Which occupied and virtual blocks of T1 and T2 matter: 6 electrons in 6 orbitals of 2-azetidinone with its C2–C3 bond stretched to 2.10 Å

2-azetidinone (C₃H₅NO, SMILES O=C1CCN1, with its heavy atoms numbered from the left), with its C2–C3 bond stretched from 1.53 to 2.10 Å. Bond lengths in Å: O–C2 1.18; C2–N 1.32. We keep 6 electrons in 6 localized RHF/6-31G orbitals, and freeze the other 32. Filled in the mean field: 1 = σ(C2–N), 2 = π(O–C2), 3 = σ(C2–C3). Empty: 4 = σ*(C2–C3), 5 = π*(O–C2–N), 6 = σ*(C2–N).

H = Σ h_pq E_pq + ½ Σ (pq|rs)(E_pq E_rs − δ_qr E_ps), where E_pq = a_p†a_q + b_p†b_q, and a and b annihilate up and down electrons. Our bounds are for this finite model, defined by these rounded integrals, with h_pq = h_qp, (pq|rs) = (qp|rs) = (rs|pq) and all others zero. Repulsion integrals under 10 were replaced by their mean field. All energies are in millihartree.
h11 = −3230, h22 = −2414, h33 = −2292, h44 = −2024, h55 = −2244, h66 = −1960, h13 = −171, h14 = −12, h16 = −182, h25 = 172, h34 = −402, h36 = −45, h46 = 21
(11|11) = 798, (11|22) = 332, (11|33) = 371, (11|44) = 387, (11|55) = 485, (11|66) = 710, (22|22) = 628, (22|33) = 290, (22|44) = 345, (22|55) = 485, (22|66) = 368, (33|33) = 512, (33|44) = 482, (33|55) = 369, (33|66) = 373, (44|44) = 496, (44|55) = 403, (44|66) = 400, (55|55) = 532, (55|66) = 504, (66|66) = 690
(13|13) = 14, (14|14) = 20, (15|15) = 25, (16|16) = 162, (25|25) = 130, (34|34) = 149, (35|35) = 22, (36|36) = 15, (45|45) = 22, (46|46) = 28, (56|56) = 34
(11|13) = 13, (11|14) = −33, (11|16) = −38, (11|25) = −93, (11|34) = 107, (11|36) = 41, (11|46) = 35, (22|16) = 61, (22|25) = 116, (22|34) = 90, (22|36) = −10, (22|46) = −48, (33|13) = 25, (33|14) = 33, (33|16) = 49, (33|25) = −62, (33|34) = 21, (33|46) = 15, (44|13) = 20, (44|14) = 27, (44|16) = 60, (44|25) = −42, (44|34) = 30, (55|13) = 22, (55|16) = 62, (55|25) = −26, (55|34) = 123, (55|36) = 10, (55|46) = −14, (66|13) = 11, (66|14) = −29, (66|16) = −18, (66|25) = −82, (66|34) = 119, (66|36) = 29, (66|46) = 18
(12|15) = −12, (12|56) = −13, (13|14) = 13, (13|16) = 18, (13|34) = 22, (14|16) = 21, (15|26) = −11, (15|35) = 13, (15|45) = 11, (15|56) = 19, (16|25) = −20, (16|34) = 40, (16|36) = −11, (16|46) = −27, (23|35) = −12, (23|45) = −11, (24|35) = −10, (25|34) = −28, (25|46) = −20, (26|56) = −14, (34|46) = −13, (35|45) = 21, (35|56) = 13, (36|46) = 17

We want the energy E of the lowest singlet to within 0.7, using only some blocks of the three-index conditions. A block takes each factor from one class of the mean field's orbitals: occupied (o), {1,2,3}; virtual (v), {4,5,6}. The variational 2-RDM (two-electron reduced density matrix) lower bound, or bootstrap, is a semidefinite program. Its unknowns are the one- and two-body moments (expectation values), and it minimizes ⟨H⟩ under conditions that the true state meets. The moments that it finds, the minimizer, need not be those of any state. They can be taken real, and averaged over spin rotations and the changes of orbitals' signs that leave H unchanged. We start with the sum rules ⟨N⟩ = 6, ⟨E_pq N⟩ = 6⟨E_pq⟩ and ⟨S²⟩ = 0, and with ⟨O†O⟩ ≥ 0 for every O that removes two electrons (the P condition), adds two (Q) or moves one (G). At each step we try further conditions, shortlist them, and from that list keep the cheapest that meets the target, or else the cheapest that gains at least half as much as the best. A new block can be a matrix of its own, or share one with other blocks, which adds the entries between them. If it joins the last matrix that we kept, we count only the rise in cost.

For orbital 1, say, α1 = a1†a1, β1 = b1†b1, α1′ = 1 − α1, n1 = E11, m1 = 2 − n1, and d1 projects on double occupation. A configuration lists the number of electrons in each orbital. The upper bound comes from a truncated configuration-interaction (CI) trial state, here multireference CISD (up to two electrons moved from 222000 or 220200), at −10050.43. Its main configurations, with their weights rounded down, are 222000 94.1%, 220200 3.1%, 202020 1.4%, 022002 0.36%, 211110 0.23%, 212010 0.23%. We build several such states with the help of full CI, which is affordable here, and pick one with a small error. Full CI also guides the search, by showing how much is left to gain. Numbers are computed in floating point unless they are called proved. Proved bounds are rounded outwards. Unproved energies and gains can be off by 1 in their last digit, as we round them so that they add up. Working uses the printed numbers, an expectation value given without working uses the unrounded moments, and a 0 may be a small number rounded.

Step 1. P, Q and G give −10056.52, which leaves a gap of 6.09. We show a few of the moments, rounded, in units of 10⁻⁴. We mostly pick ones that differ a lot from the trial state's, or that a test below depends on.
moment | meaning | trial state | minimizer
d4 | σ*(C2–C3) doubly occupied | 333 | 368
m2n4 | holes in π(O–C2) times electrons in σ*(C2–C3) | 52 | 294
m3n5 | holes in σ(C2–C3) times electrons in π*(O–C2–N) | 63 | 272
n4n5 | electrons in σ*(C2–C3) times electrons in π*(O–C2–N) | 53 | 285
E52² | a pair from π(O–C2) to π*(O–C2–N) | −2457 | −2695
E61² | a pair from σ(C2–N) to σ*(C2–N) | −1207 | −1395
E32E54 | electrons from π(O–C2) to σ(C2–C3) and from σ*(C2–C3) to π*(O–C2–N) | 297 | 412
Against the trial state, the minimizer changes the terms of H that move no electrons by +9.2. Among the others, it saves most on moving a pair from π(O–C2) to π*(O–C2–N) (−3.1), then a pair from σ(C2–N) to σ*(C2–N) (−3.0), then a pair from σ(C2–C3) to σ*(C2–C3) (−1.8).
With K = n4 + n5 + n6 electrons excited, ⟨K(K − 1)⟩/⟨K⟩ would be 1 for double excitations alone. It is 1.04 in the trial state and 1.65 in the minimizer, whose excitations come in larger bunches.

To find the numbered tests, we scan thousands of simple three-index inequalities at the minimizer, and pick a few that it breaks, favouring short ones with a large estimated gain.

Erdahl's T1 condition is ⟨O†O + OO†⟩ ≥ 0 for any sum O of products of three annihilators. The three-body terms cancel.
(1) This tests the amplitude for moving two electrons from π(O–C2) and σ*(C2–C3) to σ(C2–C3) and π*(O–C2–N) with the T1 operators u = a3a4b5, v = a3b4a5 and w = a2a4b4, writing (u,v) for ⟨u†v + vu†⟩.
(u,u) = ⟨α3α4β5 + α3′α4′β5′⟩ = ⟨α3′ − α3′α4 − α3′β5 + α4β5⟩ = 370 − 367 − 69 + 72 = 6
(v,v) = ⟨α3β4α5 + α3′β4′α5′⟩ = ⟨α3′ − α3′β4 − α3′α5 + β4α5⟩ = 370 − 363 − 67 + 72 = 12
(w,w) = ⟨α2α4β4 + α2′α4′β4′⟩ = ⟨α2′ − α2′α4 − α2′β4 + α4β4⟩ = 224 − 71 − 76 + 368 = 445
(u,v) = ⟨−a4†b5†b4a5⟩ = −2
(u,w) = ⟨a3†b5†b4a2⟩ = 101
(v,w) = ⟨−a3†a5†a4a2⟩ = −105
For O = 2u − 2v − w, (O,O) = 4(6) + 4(12) + 445 − 8(−2) − 4(101) + 4(−105) = −291, which is impossible. The trial state gives 110.

T2 is like T1, but for products of a creator followed by two annihilators.
(2) This tests the amplitude for moving two electrons from π(O–C2) and σ*(C2–C3) to σ(C2–C3) and π*(O–C2–N) with the T2 operators u = b4†a4b5, v = a3†a2a4 and w = b3†b2a4.
(u,u) = ⟨α4β4′β5 + α4′β4β5′⟩ = ⟨β4 − α4β4 + α4β5 − β4β5⟩ = 372 − 368 + 72 − 70 = 6
(v,v) = ⟨α2α3′α4 + α2′α3α4′⟩ = ⟨α2′ − α2′α3′ − α2′α4 + α3′α4⟩ = 224 − 62 − 71 + 367 = 458
(w,w) = ⟨β2β3′α4 + β2′β3α4′⟩ = ⟨β2′ − β2′β3′ − β2′α4 + β3′α4⟩ = 224 − 62 − 76 + 363 = 449
(u,v) = ⟨−a3†b5†b4a2⟩ = −101
(u,w) = ⟨−b3†b5†b4b2⟩ = −105
(v,w) = ⟨a2†b3†b2a3⟩ = 10
For O = 5u + v + w, (O,O) = 25(6) + 458 + 449 + 10(−101) + 10(−105) + 2(10) = −983, which is impossible. The trial state gives 264.

A condition's cost is its number of Lagrange multipliers: one for an equation or inequality, and r(r + 1)/2 for each spin block with r rows, which makes 2034 for P, Q and G. Its least eigenvalue is that of its matrix at the current minimizer, in the moments' units, with a row for each distinct product of operators. Its gain is the rise in the bound when we add it and solve again.
condition | cost | least eigenvalue | gain
T1 on ooo | 37 | 9436 | 0.00
T1 on oov | 423 | −47 | 2.26
T1 on ovv | 423 | −43 | 2.11
T1 on vvv | 37 | 9447 | 0.00
T2 on o†oo | 423 | −31 | 0.19
T2 on o†ov | 1863 | −38 | 2.51
T2 on o†vv | 423 | 9432 | 0.00
T2 on v†oo | 423 | 9427 | 0.00
T2 on v†ov | 1863 | −47 | 1.95
T2 on v†vv | 423 | −6.3 | 0.01
We keep T1 on oov, and the gap falls to 3.83.

Step 2.
moment | meaning | trial state | minimizer
m1n5 | holes in σ(C2–N) times electrons in π*(O–C2–N) | 10 | 132
m2m3 | holes in π(O–C2) times holes in σ(C2–C3) | 52 | 312
m3n5 | holes in σ(C2–C3) times electrons in π*(O–C2–N) | 63 | 343
E61² | a pair from σ(C2–N) to σ*(C2–N) | −1207 | −1306
E63m2 | an electron from σ(C2–C3) to σ*(C2–N), times holes in π(O–C2) | −2 | −146
⟨K(K − 1)⟩/⟨K⟩ is 1.72, against 1.04 in the trial state.

(3) This tests the amplitude for moving an electron from σ(C2–C3) to σ*(C2–N) with the T2 operators u = b3†a2a3, v = b6†a2a6 and w = b3†a2a6.
(u,u) = ⟨α2α3β3′ + α2′α3′β3⟩ = ⟨β3′ + α2′α3′ − α2′β3′ − α3′β3′⟩ = 380 + 70 − 86 − 354 = 10
(v,v) = ⟨α2α6β6′ + α2′α6′β6⟩ = ⟨α6 − α2′α6 + α2′β6 − α6β6⟩ = 55 − 27 + 27 − 47 = 8
(w,w) = ⟨α2β3′α6 + α2′β3α6′⟩ = ⟨α2′ − α2′β3′ − α2′α6 + β3′α6⟩ = 210 − 86 − 27 + 26 = 123
(u,v) = ⟨−a3†b6†b3a6⟩ = 0
(u,w) = ⟨−a6†a3α2′ + a6†a3β3′⟩ = −(−35) + 4 = 39
(v,w) = ⟨b6†b3α2′ − b6†b3α6⟩ = −38 − 2 = −40
For O = 2u − 2v − w, (O,O) = 4(10) + 4(8) + 123 − 8(0) − 4(39) + 4(−40) = −121, which is impossible. The trial state gives 225.

(4) This tests the amplitude for moving an electron from σ(C2–C3) to σ*(C2–N) with the T1 operators u = a1b5a6, v = a1a3b5 and w = a2a6b6.
(u,u) = ⟨α1β5α6 + α1′β5′α6′⟩ = ⟨α1′ − α1′β5 − α1′α6 + β5α6⟩ = 59 − 33 − 53 + 30 = 3
(v,v) = ⟨α1α3β5 + α1′α3′β5′⟩ = ⟨β5 + α1′α3′ − α1′β5 − α3′β5⟩ = 222 + 27 − 33 − 86 = 130
(w,w) = ⟨α2α6β6 + α2′α6′β6′⟩ = ⟨α2′ − α2′α6 − α2′β6 + α6β6⟩ = 210 − 27 − 27 + 47 = 203
(u,v) = ⟨a6†a3α1′ − a6†a3β5⟩ = 0 − (−39) = 39
(u,w) = ⟨−a2†b6†b5a1⟩ = −27
(v,w) = 0
For O = 9u − 2v + w, (O,O) = 81(3) + 4(130) + 203 − 36(39) + 18(−27) − 4(0) = −924, which is impossible. The trial state gives 1101.

From here on we list a block on its own only if its least eigenvalue is negative, and among the six lowest for single blocks. We try only a few shared matrices: up to five that add a block to the last matrix that we kept and, from step 3, up to two that pair new blocks of the other type, T1 or T2. Where there are more to choose from, we compare their least eigenvalues, and favour low ones. We solve with 12 conditions, and list 6.
condition | cost | least eigenvalue | gain
T1 on ovv | 423 | −14 | 0.48
T2 on o†ov | 1863 | −8.4 | 0.43
T2 on v†ov | 1863 | −16 | 0.38
T1 on oov and ooo in one matrix | 262 | −6.1 | 0.13
T1 on oov and ovv in one matrix | 1233 | −37 | 1.75
T1 on oov and vvv in one matrix | 262 | −27 | 0.74
We keep T1 on oov and ovv in one matrix, and the gap falls to 2.08.

Step 3.
moment | meaning | trial state | minimizer
d4 | σ*(C2–C3) doubly occupied | 333 | 344
m2n4 | holes in π(O–C2) times electrons in σ*(C2–C3) | 52 | 200
m3n5 | holes in σ(C2–C3) times electrons in π*(O–C2–N) | 63 | 223
n4n5 | electrons in σ*(C2–C3) times electrons in π*(O–C2–N) | 53 | 204
E52² | a pair from π(O–C2) to π*(O–C2–N) | −2457 | −2537
⟨K(K − 1)⟩/⟨K⟩ is 1.39, against 1.04 in the trial state.

(5) This tests the amplitude for moving two electrons from π(O–C2) and σ*(C2–C3) to σ(C2–C3) and π*(O–C2–N) with the T2 operators u = b4†a3a4, v = b4†a2a5 and w = b5†a2a4.
(u,u) = ⟨α3α4β4′ + α3′α4′β4⟩ = ⟨α4 − α3′α4 + α3′β4 − α4β4⟩ = 361 − 352 + 346 − 344 = 11
(v,v) = ⟨α2β4′α5 + α2′β4α5′⟩ = ⟨α5 + α2′β4 − α2′α5 − β4α5⟩ = 207 + 52 − 192 − 59 = 8
(w,w) = ⟨α2α4β5′ + α2′α4′β5⟩ = ⟨α4 − α2′α4 + α2′β5 − α4β5⟩ = 361 − 48 + 175 − 59 = 429
(u,v) = ⟨a2†a5†a4a3⟩ = 2
(u,w) = ⟨−a3†b5†b4a2⟩ = −71
(v,w) = ⟨−a5†b5†b4a4⟩ = −23
For O = 11u + 3v + 2w, (O,O) = 121(11) + 9(8) + 4(429) + 66(2) + 44(−71) + 12(−23) = −149, which is impossible. The trial state gives 265.

(6) This tests the amplitude for moving an electron from π(O–C2) to π*(O–C2–N) with the T1 operators u = b2a4a5, v = a3b3a4 and w = a4a5b5.
(u,u) = ⟨β2α4α5 + β2′α4′α5′⟩ = ⟨β2′ − β2′α4 − β2′α5 + α4α5⟩ = 15
(v,v) = ⟨α3β3α4 + α3′β3′α4′⟩ = ⟨α4 + α3′β3′ − α3′α4 − β3′α4⟩ = 4
(w,w) = ⟨α4α5β5 + α4′α5′β5′⟩ = ⟨1 − α4 − α5 − β5 + α4α5 + α4β5 + α5β5⟩ = 9500
(u,v) = ⟨a5†b2†b3a3⟩ = −3
(u,w) = ⟨−b5†b2 + b5†b2α4 + b5†b2α5⟩ = 360
(v,w) = ⟨a5†b5†b3a3⟩ = −162
For O = 18u − 18v − w, (O,O) = 324(15) + 324(4) + 9500 − 648(−3) − 36(360) + 36(−162) = −1192, which is impossible. The trial state gives 1394.

We solve with 12 conditions, and list 6.
condition | cost | least eigenvalue | gain
T2 on o†ov | 1863 | −2.9 | 0.11
T2 on v†ov | 1863 | −2.2 | 0.06
T1 on oov, ovv and ooo in one matrix | 487 | −12 | 0.48
T1 on oov, ovv and vvv in one matrix | 487 | −8.6 | 0.48
T2 on o†ov and v†oo in one matrix | 3987 | −9.3 | 0.41
T2 on o†vv and v†ov in one matrix | 3987 | −7.3 | 0.24
We keep T1 on oov, ovv and ooo in one matrix, and the gap falls to 1.60.

Step 4. The unit is now 10⁻⁵.
moment | meaning | trial state | minimizer
d6 | σ*(C2–N) doubly occupied | 391 | 433
m2n4 | holes in π(O–C2) times electrons in σ*(C2–C3) | 525 | 1157
m3n5 | holes in σ(C2–C3) times electrons in π*(O–C2–N) | 629 | 1300
E52² | a pair from π(O–C2) to π*(O–C2–N) | −24569 | −25421
E21E65 | electrons from σ(C2–N) to π(O–C2) and from π*(O–C2–N) to σ*(C2–N) | 786 | 958
Against the trial state, the minimizer changes the terms of H that move no electrons by +3.75. Among the others, it saves most on moving a pair from π(O–C2) to π*(O–C2–N) (−1.11), then a pair from σ(C2–N) to σ*(C2–N) (−0.84), then an electron from π(O–C2) to π*(O–C2–N) (−0.51).
⟨K(K − 1)⟩/⟨K⟩ is 1.20, against 1.04 in the trial state.

(7) This tests the amplitude for moving two electrons from σ(C2–N) and π*(O–C2–N) to π(O–C2) and σ*(C2–N) with the T2 operators u = b6†a1a6, v = b6†a3a6 and w = b5†a2a6.
(u,u) = ⟨α1α6β6′ + α1′α6′β6⟩ = ⟨α6 − α1′α6 + α1′β6 − α6β6⟩ = 22
(v,v) = ⟨α3α6β6′ + α3′α6′β6⟩ = ⟨α6 − α3′α6 + α3′β6 − α6β6⟩ = 65
(w,w) = ⟨α2β5′α6 + α2′β5α6′⟩ = ⟨α6 + α2′β5 − α2′α6 − β5α6⟩ = 2051
(u,v) = ⟨a3†a1α6 − a3†a1β6⟩ = 10
(u,w) = ⟨−a2†b6†b5a1⟩ = −220
(v,w) = ⟨−a2†b6†b5a3⟩ = 39
For O = 9u − 2v + w, (O,O) = 81(22) + 4(65) + 2051 − 36(10) + 18(−220) − 4(39) = −383, which is impossible. The trial state gives 1086.

We solve with 10 conditions, and list 5.
condition | cost | least eigenvalue | gain
T2 on o†ov | 1863 | −13 | 0.03
T2 on v†ov | 1863 | −17 | 0.04
T1 on oov, ovv, ooo and vvv in one matrix | 552 | −33 | 0.20
T2 on v†ov and v†vv in one matrix | 3987 | −52 | 0.10
T2 on o†ov and v†ov in one matrix | 7371 | −50 | 0.16
We keep T1 on oov, ovv, ooo and vvv in one matrix, and the gap falls to 1.40.

Step 5. The unit is now 10⁻⁴.
moment | meaning | trial state | minimizer
n5 | electrons in π*(O–C2–N) | 371 | 404
m1n5 | holes in σ(C2–N) times electrons in π*(O–C2–N) | 10 | 47
n5n6 | electrons in π*(O–C2–N) times electrons in σ*(C2–N) | 4 | 37
E52² | a pair from π(O–C2) to π*(O–C2–N) | −2457 | −2535
E61² | a pair from σ(C2–N) to σ*(C2–N) | −1207 | −1260

We solve with 8 conditions, and list 4.
condition | cost | least eigenvalue | gain
T2 on o†ov | 1863 | −1.2 | 0.04
T2 on v†ov | 1863 | −0.28 | 0.00
T2 on o†ov and v†ov in one matrix | 7371 | −4.4 | 0.11
T2 on v†ov and v†vv in one matrix | 3987 | −3.8 | 0.04
The last addition has cut the gain of T2 on v†ov from 0.04 to 0.00. We keep T2 on o†ov and v†ov in one matrix, and the gap falls to 1.29.

Step 6.
moment | meaning | trial state | minimizer
m2 | holes in π(O–C2) | 363 | 392
n5 | electrons in π*(O–C2–N) | 371 | 402
m3n5 | holes in σ(C2–C3) times electrons in π*(O–C2–N) | 63 | 96
E52² | a pair from π(O–C2) to π*(O–C2–N) | −2457 | −2537
E61² | a pair from σ(C2–N) to σ*(C2–N) | −1207 | −1259

We solve with 8 conditions, and list 4.
condition | cost | least eigenvalue | gain
T2 on o†ov, v†ov and o†oo in one matrix | 3825 | −1.1 | 0.09
T2 on o†ov, v†ov and o†vv in one matrix | 3825 | −1.6 | 0.07
T2 on o†ov, v†ov and v†oo in one matrix | 3825 | −1.5 | 0.09
T2 on o†ov, v†ov and v†vv in one matrix | 3825 | −1.1 | 0.05
We keep T2 on o†ov, v†ov and o†oo in one matrix, and the gap falls to 1.20.

Step 7.
moment | meaning | trial state | minimizer
m2 | holes in π(O–C2) | 363 | 390
n5 | electrons in π*(O–C2–N) | 371 | 399
m3n5 | holes in σ(C2–C3) times electrons in π*(O–C2–N) | 63 | 96
E52² | a pair from π(O–C2) to π*(O–C2–N) | −2457 | −2532
E61² | a pair from σ(C2–N) to σ*(C2–N) | −1207 | −1256
Against the trial state, the minimizer changes the terms of H that move no electrons by +3.16. Among the others, it saves most on moving a pair from π(O–C2) to π*(O–C2–N) (−0.97), then a pair from σ(C2–N) to σ*(C2–N) (−0.80), then an electron from π(O–C2) to π*(O–C2–N) (−0.41).

We solve with 6 conditions, and list 3.
condition | cost | least eigenvalue | gain
T2 on o†ov, v†ov, o†oo and o†vv in one matrix | 4635 | −5.2 | 0.30
T2 on o†ov, v†ov, o†oo and v†oo in one matrix | 4635 | −1.9 | 0.06
T2 on o†ov, v†ov, o†oo and v†vv in one matrix | 4635 | −0.88 | 0.05
We keep T2 on o†ov, v†ov, o†oo and o†vv in one matrix, and the gap falls to 0.90.

We stop here, at our limit of seven steps.

T2′ extends T2 by letting each of its two squares add its own single annihilators, on any of the same orbitals, to O.
These seven additions cost 18526, and fall short of the target. Leaving out each matrix in turn would lose 0.05 and 0.50. For comparison, P, Q and G would leave 1.40 with all of T1 at a cost of 2695, or 0.62 with all of T2′ at a cost of 30201.

For the conditions that we kept, the Lagrange multipliers write H as a constant plus terms with nonnegative expectation values (a sum-of-squares certificate, too long to print). Rounding them and the trial state, checking in exact arithmetic and rounding the result outwards proves −10051.33 ≤ E ≤ −10050.43.
Evaluating the certificate in the trial state shows where the remaining gap is, rounded so as to add up: 0.07 in P, 0.08 in Q, 0.25 in G, 0.09 in T1 on oov, ovv, ooo and vvv in one matrix and 0.41 in T2 on o†ov, v†ov, o†oo and o†vv in one matrix. Full CI gives −10050.95, so 0.52 of the gap is the trial state's own error.